Ground-state bootstrap of a soft mode with three components

On the whole of ℝ³, with ħ = 1, H = ½(p_x² + p_y² + p_z²) + V and
  V = −(x² + y² + z²) − (x² + y² + z²)² + 3(x²y² + x²z² + y²z²) + 0.5(x² + y² + z²)³ + 0.5(x + y + z).
Bound the ground energy E₀ on both sides.

Bounds, including derived ones, are rounded outwards (lower ones down, upper ones up). Widths and growth factors come from the printed numbers.

Expanded, V = 0.5x⁶ + 1.5x⁴y² + 1.5x⁴z² + 1.5x²y⁴ + 3x²y²z² + 1.5x²z⁴ + 0.5y⁶ + 1.5y⁴z² + 1.5y²z⁴ + 0.5z⁶ − x⁴ + x²y² + x²z² − y⁴ + y²z² − z⁴ − x² − y² − z² + 0.5x + 0.5y + 0.5z. The ground state is invariant under (y, z) → (z, y) and (x, y) → (y, x). The partial derivatives of V are
  V_x = 3x⁵ + 6x³y² + 6x³z² + 3xy⁴ + 6xy²z² + 3xz⁴ − 4x³ + 2xy² + 2xz² − 2x + 0.5
  V_y = 3x⁴y + 6x²y³ + 6x²yz² + 3y⁵ + 6y³z² + 3yz⁴ + 2x²y − 4y³ + 2yz² − 2y + 0.5
  V_z = 3x⁴z + 6x²y²z + 6x²z³ + 3y⁴z + 6y²z³ + 3z⁵ + 2x²z + 2y²z − 4z³ − 2z + 0.5
Stationarity, ⟨[H, O]⟩ = 0, gives
  O = xp_x: ⟨p_x²⟩ = 3⟨x⁶⟩ + 6⟨x⁴y²⟩ + 6⟨x⁴z²⟩ + 3⟨x²y⁴⟩ + 6⟨x²y²z²⟩ + 3⟨x²z⁴⟩ − 4⟨x⁴⟩ + 2⟨x²y²⟩ + 2⟨x²z²⟩ − 2⟨x²⟩ + 0.5⟨x⟩
  O = p_x: 3⟨x⁵⟩ + 6⟨x³y²⟩ + 6⟨x³z²⟩ + 3⟨xy⁴⟩ + 6⟨xy²z²⟩ + 3⟨xz⁴⟩ − 4⟨x³⟩ + 2⟨xy²⟩ + 2⟨xz²⟩ − 2⟨x⟩ + 0.5 = 0
So E₀ = ⟨ε⟩, with ε = 2x⁶ + 6x⁴y² + 6x⁴z² + 6x²y⁴ + 12x²y²z² + 6x²z⁴ + 2y⁶ + 6y⁴z² + 6y²z⁴ + 2z⁶ − 3x⁴ + 3x²y² + 3x²z² − 3y⁴ + 3y²z² − 3z⁴ − 2x² − 2y² − 2z² + 0.75x + 0.75y + 0.75z.

Every state has ⟨O†O⟩ ≥ 0, and the ground state also has ⟨O†[H, O]⟩ ≥ 0, as O cannot lower its energy.

Give weight 1 to x, y and z and weight 3 to each momentum. Both conditions, for all O up to a total weight, and stationarity, for products of two such O, form a semidefinite program in the moments. Its least and greatest ⟨H⟩ bound E₀, and its duals are checked exactly. The width between the bounds is relative to the zero-point energy, E₀ − min V ≈ 3.56.

constraints | free moments | lower | upper | width | seconds
⟨V⟩ with position moments only | 22 | −2.8184 | none | — | 0.03
weight 3, without ⟨O†[H, O]⟩ ≥ 0 | 21 | 0.35 | none | — | 0.06
weight 3 (23 operators) | 28 | 0.35 | 2.28 | 0.54 | 0.1
weight 4 (47 operators) | 62 | 0.61 | 1.02 | 0.12 | 1
weight 5 (86 operators) | 114 | 0.735 | 0.813 | 0.022 | 6
weight 6 (150 operators) | 183 | 0.74565 | 0.7499 | 0.0012 | 40

Trial states give E₀ ≤ 0.98 (Hartree product) and E₀ ≤ 0.74637 (24 oscillator states a variable). The bootstrap's upper bound passes the first at weight 5.

With constraints left out at weight 4, each bound's distance from the opposite end of the best interval, [0.74565, 0.74637], grows by the factor in brackets:

restriction | lower | upper
momenta appear in no product | 0.50 (×1.8) | 2.11 (×5.0)
no O above weight 3 mixes variables | 0.41 (×2.5) | 2.19 (×5.3)
no O above weight 3 mixes three variables | 0.60 (×1.1) | 1.29 (×2.0)
⟨O†[H, O]⟩ ≥ 0 only to weight 3, stationarity kept | 0.58 (×1.2) | 1.02 (×1.0)
⟨O†O⟩ only to weight 3 | 0.35 (×2.9) | 2.26 (×5.5)

The same constraints bound other means. The further columns are uncertified.

mean of | certified at weight 4 | a loose optimum at weight 3, without ⟨O†[H, O]⟩ ≥ 0 | Hartree product state
x | [−0.25, −0.11] | −0.18 | −0.16
x² | [0.316, 0.384] | 0.44 | 0.30
xy | [−0.001, 0.051] | 0.016 | 0.024
x⁴ | [0.28, 0.46] | 0.60 | 0.23
p_x² | [0.88, 1.16] | 1.01 | 0.95

The covariance of x and y is in [−0.07, 0.04], which leaves its sign open. O = y − z + 0.06xy − 0.06xz − 0.02y² + 0.02z² − 0.21x²y + 0.21x²z has zero mean, ⟨O[H, O]⟩ ≤ 0.8965 and ⟨O²⟩ ≥ 0.4966, so E₁ − E₀ ≤ 1.806 (diagonalization gives 1.498). The variance of x is at least 0.253, so the dipole sum rule makes its polarizability at least 4 × 0.253² ≥ 0.256.